Sharing out the kinetic energy in H₇⁶⁺ as a piece of the body-centred cubic lattice

Nuclei 1–7, each of charge 1, are fixed at (0,1,1), (1,0,0), (2,1,1), (3,0,0), (3,0,2), (3,2,2) and (4,1,1), in units of 2/√3. An electron in ℝ³, at distances r₁, …, r₇ from them, has H = −½Δ − 1/r₁ − … − 1/r₇ in atomic units. How well do fragments of fewer than 7 nuclei bound its ground energy E from below?

Bounds are rounded outwards (lower ones down, upper ones up). Gaps, and the percentages of them closed, come from the printed bounds.

The point group is C₁, and no two sites are equivalent. The distances are
site | to 1 | to 2 | to 3 | to 4 | to 5 | to 6 | to 7
1 | 0 | 2 | 2.31 | 3.83 | 3.83 | 3.83 | 4.62
2 | 2 | 0 | 2 | 2.31 | 3.27 | 4 | 3.83
3 | 2.31 | 2 | 0 | 2 | 2 | 2 | 2.31
4 | 3.83 | 2.31 | 2 | 0 | 2.31 | 3.27 | 2
5 | 3.83 | 3.27 | 2 | 2.31 | 0 | 2.31 | 2
6 | 3.83 | 4 | 2 | 3.27 | 2.31 | 0 | 2
7 | 4.62 | 3.83 | 2.31 | 2 | 2 | 2 | 0

If H is an average of Hamiltonians with charges on fewer sites, E is at least the average of their ground energies, since H's ground state is a trial state for each of these fragments. Single atoms do best with charge 7 each and the weights 1/7, 1/7, 1/7, 1/7, 1/7, 1/7 and 1/7, which gives E ≥ −24.5. For more sites, a search with linear programs picks weights, and charges in steps of 0.5. Beyond pairs it skips some sets of sites, favouring the most spread out. Pairs are certified in spheroidal coordinates, larger fragments by Birman–Schwinger.

With nearest-neighbour pairs:
−½Δ − 4/r₁ − 4/r₂ (sites 2 apart) ≥ −10.05, weight 1/4
−½Δ − 2.5/r₃ − 4/r₄ (sites 2 apart) ≥ −9.26, weight 1/4
−½Δ − 3/r₃ − 4/r₆ (sites 2 apart) ≥ −9.51, weight 1/8
−½Δ − 4/r₅ − 2.5/r₇ (sites 2 apart) ≥ −9.26, weight 1/4
−½Δ − 4/r₆ − 3/r₇ (sites 2 apart) ≥ −9.51, weight 1/8
The charges add up: (1/4)(4) = 1 on {1}; (1/4)(4) = 1 on {2}; (1/4)(2.5) + (1/8)(3) = 1 on {3}; (1/4)(4) = 1 on {4}; (1/4)(4) = 1 on {5}; (1/8)(4) + (1/8)(4) = 1 on {6}; (1/4)(2.5) + (1/8)(3) = 1 on {7}. So E ≥ −(1/4)(10.05) − (1/4)(9.26) − (1/8)(9.51) − (1/4)(9.26) − (1/8)(9.51) ≥ −9.52.

With all pairs:
−½Δ − 3.5/r₁ − 3.5/r₄ (sites 3.83 apart) ≥ −7.04, weight 1/7
−½Δ − 3.5/r₁ − 3.5/r₅ (sites 3.83 apart) ≥ −7.04, weight 1/7
−½Δ − 3.5/r₂ − 3.5/r₅ (sites 3.27 apart) ≥ −7.20, weight 1/7
−½Δ − 3.5/r₂ − 3.5/r₆ (sites 4 apart) ≥ −7.01, weight 1/7
−½Δ − 3.5/r₃ − 3.5/r₇ (sites 2.31 apart) ≥ −7.68, weight 2/7
−½Δ − 3.5/r₄ − 3.5/r₆ (sites 3.27 apart) ≥ −7.20, weight 1/7
The charges add up: (1/7)(3.5) + (1/7)(3.5) = 1 on {1}; (1/7)(3.5) + (1/7)(3.5) = 1 on {2}; (2/7)(3.5) = 1 on {3}; (1/7)(3.5) + (1/7)(3.5) = 1 on {4}; (1/7)(3.5) + (1/7)(3.5) = 1 on {5}; (1/7)(3.5) + (1/7)(3.5) = 1 on {6}; (2/7)(3.5) = 1 on {7}. So E ≥ −(1/7)(7.04) − (1/7)(7.04) − (1/7)(7.20) − (1/7)(7.01) − (2/7)(7.68) − (1/7)(7.20) ≥ −7.27.

With triples:
−½Δ − 1/r₁ − 2.5/r₃ − 2.5/r₇ (sites 2.31, 4.62, 2.31 apart) ≥ −4.69, weight 1/5
−½Δ − 1.5/r₁ − 2.5/r₃ − 2.5/r₇ ≥ −4.89, weight 1/5
−½Δ − 2.5/r₁ − 2.5/r₄ − 2.5/r₅ (sites 3.83, 3.83, 2.31 apart) ≥ −4.99, weight 1/5
−½Δ − 2.5/r₂ − 2.5/r₄ − 2.5/r₆ (sites 2.31, 4, 3.27 apart) ≥ −5.08, weight 1/5
−½Δ − 2.5/r₂ − 2.5/r₅ − 2.5/r₆ (sites 3.27, 4, 2.31 apart) ≥ −5.08, weight 1/5
The charges add up: (1/5)(1) + (1/5)(1.5) + (1/5)(2.5) = 1 on {1}; (1/5)(2.5) + (1/5)(2.5) = 1 on {2}; (1/5)(2.5) + (1/5)(2.5) = 1 on {3}; (1/5)(2.5) + (1/5)(2.5) = 1 on {4}; (1/5)(2.5) + (1/5)(2.5) = 1 on {5}; (1/5)(2.5) + (1/5)(2.5) = 1 on {6}; (1/5)(2.5) + (1/5)(2.5) = 1 on {7}. So E ≥ −(1/5)(4.69) − (1/5)(4.89) − (1/5)(4.99) − (1/5)(5.08) − (1/5)(5.08) ≥ −4.95.

With quadruples:
−½Δ − 0.5/r₁ − 2/r₂ − 2/r₃ − 2/r₇ (sites 2, 2.31, 4.62, 2, 3.83, 2.31 apart) ≥ −4.19, weight 1/2
−½Δ − 1.5/r₁ − 2/r₄ − 2/r₅ − 2/r₆ (sites 3.83, 3.83, 3.83, 2.31, 3.27, 2.31 apart) ≥ −4.27, weight 1/2
The charges add up: (1/2)(0.5) + (1/2)(1.5) = 1 on {1}; (1/2)(2) = 1 on {2}; (1/2)(2) = 1 on {3}; (1/2)(2) = 1 on {4}; (1/2)(2) = 1 on {5}; (1/2)(2) = 1 on {6}; (1/2)(2) = 1 on {7}. So E ≥ −(1/2)(4.19) − (1/2)(4.27) ≥ −4.23.

All 7 nuclei together, with 7 Sturmian shells each, give −3.484 ≤ E ≤ −3.456 in 1.6 s. Gaps are measured from −3.456.
fragments | site sets tried | lower | gap/(−E) | previous gap closed | added time
atoms | 7 | −24.5 | 609% | – | –
nearest-neighbour pairs | 8 | −9.52 | 175% | 71% | 0.6 s
all pairs | 21 | −7.27 | 110% | 37% | 0.5 s
triples | 12 | −4.95 | 43% | 61% | 15 s
quadruples | 9 | −4.23 | 22% | 48% | 30 s

By weight, the chosen pairs are 3.26 apart, against 2.76 over all 21 pairs. Searching again without one pair takes −7.27 to −7.31 for {4,6}, −7.30 for {3,7}, −7.30 for {2,6}, −7.29 for {1,5}, −7.28 for {1,4} and −7.28 for {2,5}. The pair bound lets each fragment choose its own state, with these uncertified moments:
state | ⟨−½Δ⟩ | ⟨1/r⟩ at 1 | ⟨1/r⟩ at 2 | ⟨1/r⟩ at 3 | ⟨1/r⟩ at 4 | ⟨1/r⟩ at 5 | ⟨1/r⟩ at 6 | ⟨1/r⟩ at 7
{1,4}, charges 3.5, 3.5 | 6.12 | 1.88 | – | – | 1.88 | – | – | –
{1,5}, charges 3.5, 3.5 | 6.12 | 1.88 | – | – | – | 1.88 | – | –
{2,5}, charges 3.5, 3.5 | 6.11 | – | 1.90 | – | – | 1.90 | – | –
{2,6}, charges 3.5, 3.5 | 6.12 | – | 1.87 | – | – | – | 1.87 | –
{3,7}, charges 3.5, 3.5 | 5.97 | – | – | 1.95 | – | – | – | 1.95
{4,6}, charges 3.5, 3.5 | 6.11 | – | – | – | 1.90 | – | 1.90 | –
all 7 | 0.67 | 0.348 | 0.454 | 0.950 | 0.625 | 0.643 | 0.524 | 0.594
On average they pay 6.07 of kinetic energy for 13.3 of attraction, where the real state pays 0.67 for 4.1.

The nuclei repel by at least 8.288, so the −7.27 from all pairs, unlike the atoms' bound, puts this geometry above −0.5, the energy of hydrogen and 6 distant bare nuclei.